The least kinetic energy at given moments

A state of a particle on the line has ⟨t⟩ = 0, ⟨t²⟩ = 11/39, ⟨t³⟩ = 0 and ⟨t⁴⟩ = 61/429, where t = tanh x. Bound the least possible value T of ‖∇ψ‖² for such a state, with ‖ψ‖ = 1.

Bounds are rounded outwards (lower ones down, upper ones up). Percentage gaps come from the rounded numbers as printed.

Every real W(x) gives T ≥ ⟨W′ − W²⟩. For W = ΣaᵢWᵢ that is a·b − a·Ma, with bᵢ = ⟨Wᵢ′⟩ and Mᵢⱼ = ⟨WᵢWⱼ⟩, and it is largest at Ma = b/2.

Take W₁ = 1:
  b₁ = 0
  M₁₁ = 1
That gains nothing.

Add W₂ = t:
  b₂ = ⟨−t² + 1⟩ = −11/39 + 1 = 28/39
  M₁₂ = ⟨t⟩ = 0
  M₂₂ = ⟨t²⟩ = 11/39
The best field is W = 14t/11, so T ≥ ((14/11)·(28/39))/2 = 196/429 > 0.456.

Add W₃ = t²:
  b₃ = ⟨−2t³ + 2t⟩ = 0
  M₁₃ = ⟨t²⟩ = 11/39
  M₂₃ = ⟨t³⟩ = 0
  M₃₃ = ⟨t⁴⟩ = 61/429
That gains nothing, as the odd moments vanish.

The given moments are those of ψ = (1 + t²)φ with φ = sech²x, as follows from (n + 4)⟨tⁿ⁺¹⟩ = n⟨tⁿ⁻¹⟩ under φ². In those averages
  norm = ⟨t⁴ + 2t² + 1⟩ = 3/35 + 2/5 + 1 = 52/35
  kinetic = ⟨16t⁶⟩ = 16/21
so T ≤ (16/21)/(52/35) = 20/39 < 0.513.

So 0.456 ≤ T ≤ 0.513, a gap of 11% of the upper bound.